Temple's bound for Li₂H₅¹⁰⁺ as a piece of the simple cubic lattice

Nuclei 1–7, of charges 1, 1, 3, 3, 1, 1, 1, are fixed at (0,0,0), (0,0,1), (0,1,1), (1,0,1), (1,1,1), (1,2,1) and (2,1,1). An electron in ℝ³, at distances r₁, …, r₇ from them, has H = −½Δ − 1/r₁ − 1/r₂ − 3/r₃ − 3/r₄ − 1/r₅ − 1/r₆ − 1/r₇ in atomic units. We enclose its ground energy E from a trial function's mean ⟨H⟩ and variance σ².

Bounds are rounded outwards (lower ones down, upper ones up), and gaps come from the printed numbers. Each basis's ⟨H⟩ and Eckart's numerator are rounded up, and ρ and Eckart's denominator down.

The point group Cs makes the sites within {3,4} and {6,7} equivalent. The distances, which the sums use unrounded, are
site | to 1 | to 2 | to 3 | to 4 | to 5 | to 6 | to 7 | others' charge/distance, summed | ⟨H⟩ in its 1s orbital
1 | 0 | 1 | 1.41 | 1.41 | 1.73 | 2.45 | 2.45 | 6.64 | −6.19
2 | 1 | 0 | 1 | 1 | 1.41 | 2.24 | 2.24 | 8.60 | −7.07
3 | 1.41 | 1 | 0 | 1.41 | 1 | 1.41 | 2 | 6.04 | −10.5
5 | 1.73 | 1.41 | 1 | 1 | 0 | 1 | 1 | 9.28 | −7.47
6 | 2.45 | 2.24 | 1.41 | 2 | 1 | 0 | 1.41 | 6.18 | −5.90

The ground state has no node, so the group leaves it unchanged, and all trial functions below are invariant too. If ρ is at most the next level of that symmetry, then ⟨(H−E)(H−ρ)⟩ ≥ 0, so E ≥ ⟨H⟩ − σ²/(ρ − ⟨H⟩) once ⟨H⟩ < ρ. Birman–Schwinger with N Sturmian shells on each of the 7 sites and a bounded tail certifies these floors under the first three such levels:
N | lowest | second | third | time
2 | −16.2 | −10.5 | −10.1 | 20 ms
4 | −12.0 | −8.01 | −7.76 | 40 ms
6 | −11.5 | −7.81 | −7.16 | 0.1 s
8 | −11.3 | −7.79 | −7.04 | 0.6 s
10 | −11.26 | −7.777 | −7.004 | 2.8 s
So take ρ = −7.78.

As a first trial function u, add up
2e^(−6r₂²);
e^(−0.8rᵢ²) + 10e^(−6rᵢ²) for i = 3,4;
2e^(−0.8r₅²) + 2e^(−6r₅²);
−e^(−0.8rᵢ²) for i = 6,7.
With T = −½Δ and V = T − H, normalized u has ⟨T⟩ = 4.07, ⟨V⟩ = 14.64, ‖Tu‖² = 50.3, 2⟨Tu,Vu⟩ = 176.4 and ⟨V²⟩ = 267.4. So ⟨H⟩ is in [−10.58, −10.57] and σ² = ‖Hu‖² − ⟨H⟩² ≈ 50.3 − 176.4 + 267.4 − 111.8, from unrounded integrals, is at most 29.7, which gives E ≥ −10.58 − 29.7/2.79 ≥ −21.3.

Now give each site Gaussians with exponents 0.15×2.5ʲ, j = 0–31 for s, 1–10 for p, 1–6 for d and 2–4 for f, and keep their combinations of that symmetry; the interval integrals take 19 s. Temple uses the Ritz vector, and Lehmann's bound is Temple's maximized over the basis, which grows in j or in angular momentum, whichever gives the smaller σ². The split is the percentage of σ² within 0.05 of a site, from 0.05 to 0.5, and beyond 0.5 (uncertified).
basis | size | ⟨H⟩ | σ² ≤ | split | Temple | Lehmann | its gap/(−E)
s, j≤3 | 20 | −10.62 | 16.4 | 38/51/11 | −16.4 | −13.8 | 28%
s, j≤6 | 35 | −11.05 | 14.9 | 82/14/4 | −15.7 | −13.1 | 18%
s, j≤10 | 55 | −11.070 | 4.08 | 72/13/15 | −12.32 | −12.00 | 8.3%
s, j≤15 | 80 | −11.070 | 1.49 | 22/36/42 | −11.53 | −11.45 | 3.4%
sp, j≤15 | 200 | −11.2032 | 0.377 | 76/8/16 | −11.314 | −11.298 | 0.85%
sp, j≤20 | 225 | −11.2032 | 0.122 | 25/25/50 | −11.239 | −11.234 | 0.27%
spd, j≤20 | 339 | −11.20845 | 0.0344 | 85/5/10 | −11.2185 | −11.2179 | 0.084%
spd, j≤25 | 364 | −11.20845 | 0.00829 | 37/19/44 | −11.2109 | −11.2107 | 0.020%
spdf, j≤25 | 442 | −11.208616 | 0.00357 | 83/6/11 | −11.20966 | −11.20962 | 0.0090%
spdf, j≤31 | 472 | −11.208616 | 0.000817 | 25/25/50 | −11.20886 | −11.20883 | 0.0019%
In the last row Temple's bound is 0.000817/3.43 ≈ 0.00024 under ⟨H⟩, and beats the Sturmian floor −11.26.

Raising the top exponent from 1.3×10⁹ to 3.3×10¹¹ divides σ² by 4.4 and lifts Temple's bound by 0.00080, while the unrounded ⟨H⟩ moves by less than 10⁻⁹. A missing cusp costs variance in proportion to (charge × ψ)² at the site. The best ψ has |ψ| = 0.094 at {1}, |ψ| = 0.37 at {2}, |ψ| = 1.8 at {3,4}, |ψ| = 0.45 at {5} and |ψ| = 0.049 at {6,7}, which, counting every site, predicts shares of <1%, <1%, 99%, <1% and <1%; within 0.05 of the sites, the row spd, j≤20 has <1%, <1%, 99%, <1% and <1%. In the row s, j≤6, Lehmann's vector cuts Temple's error, measured from −11.208616, 2.4-fold although only 57% of it is the wanted state; 28% is the last row's second Ritz state, at −7.77.

Leaving out some of the 472 functions moves the two unrounded bounds as follows:
left out | ⟨H⟩ rises by | Lehmann falls by
j>10 | 7.2×10⁻⁵ | 0.38
exponents up to 0.375 | 2.3×10⁻⁶ | 1.2×10⁻⁵
p | 0.0048 | 0.036
d | 0.0031 | 0.011
f | 0.00016 | 0.0010
those on {1} | 0.00016 | 0.00077
those on {2} | 0.0020 | 0.0033
those on {3,4} | 0.42 | 0.93
those on {5} | 0.0037 | 0.0035
those on {6,7} | 8.7×10⁻⁵ | 0.00022

With ρ = −10.5 from N = 2, Temple's last gap would be 0.0012 in place of 0.00024. Ignoring symmetry, ρ couldn't exceed the first excited level, about −10.09 (uncertified), which would widen the gap at least 3.0-fold. Lehmann's method with two levels under ρ = −7.01 gives E ≥ −11.20879. Its floor for the second level of this symmetry, with the second Ritz value, puts that level in [−7.77003, −7.76973], which is [3.43858, 3.43906] above E. By Eckart's inequality, at most (⟨H⟩ − E)/(ρ − E) ≤ 0.00018/3.42 ≤ 5.3×10⁻⁵ of the last Ritz vector's squared norm lies outside the true state. Altogether −11.20879 ≤ E ≤ −11.208616.